The saturation field of a spin-(1, ½) Heisenberg strip with two sites, one pentagon and one hexagon per cell

Each cell n ∈ ℤ has spins aₙ and bₙ of lengths 1 and ½ (ħ = 1), and

H = H₀ − h Sᶻ_total, with H₀ = Σₙ [aₙ·bₙ + bₙ·aₙ₊₁ + aₙ·aₙ₊₂].

Bracket h_sat, the least h at which the polarized state is a ground state.

Upper bounds are rounded up.

The polarized state has ⟨H₀⟩ = 2 × 1/2 + 1 = 2 per cell. A magnon (one spin lowered by a step) of momentum k costs an eigenvalue of h + T, where the Hermitian matrix T has

T_aa = −3 + 2 cos 2k, T_bb = −2, T_ab = 0.5√2 (1 + e^(−ik)).

With u = cos k, det(h + T) = h² + 4u²h − 7h − 8u² − u + 9. This is h(h − 3) at k = 0 and (h − 2)(h − 1) at k = π. Over all k, the largest root in h occurs at k ≈ 0.488π. Below it a magnon lowers the energy, so h_sat ≥ h₁ ≈ 5.308008.

For each spin let ν = s − Sᶻ and β = S⁺/√(2s). Then, summing the quadratic form over sites, H = const + β†(h + T)β + V, with

V = Σₙ [ν(aₙ)ν(bₙ) + ν(bₙ)ν(aₙ₊₁) + ν(aₙ)ν(aₙ₊₂) + (h − 3) ν(aₙ)(ν(aₙ) − 1)/2].

Every part is nonnegative at h₁, so h_sat = h₁ exactly.

For comparison, H is the sum of the translates of

K = (1/2) (a₁·b₁ + a₂·b₂ + b₁·a₂ + b₂·a₃) + a₁·a₃ − h[(1/3) (aᶻ₁ + aᶻ₂ + aᶻ₃) + (1/2) (bᶻ₁ + bᶻ₂)],

whose polarized state lies below all its states with 1, 2, 3 and 4 magnons beyond h ≈ 6.903, 5.423, 4.339 and 3.593 respectively (no larger number needs more than the highest of these), so h_sat ≤ 6.903. Adding to K the best terms that cancel between translates gives 5.30801.

With coupling g on aₙ·aₙ₊₂, the cluster a₁…b₃ confirms each h₁ as h_sat to 0.00001:

g | h₁ | reached at
−1 | 3 | k = 0
0.25 | 3.1072 | k ≈ 0.351π
0.5 | (11 + √13)/4 ≈ 3.6514 | k ≈ 0.452π
1.5 | 7.1941 | k ≈ 0.495π
2 | 9.1407 | k ≈ 0.497π
3 | 13.0903 | k ≈ 0.499π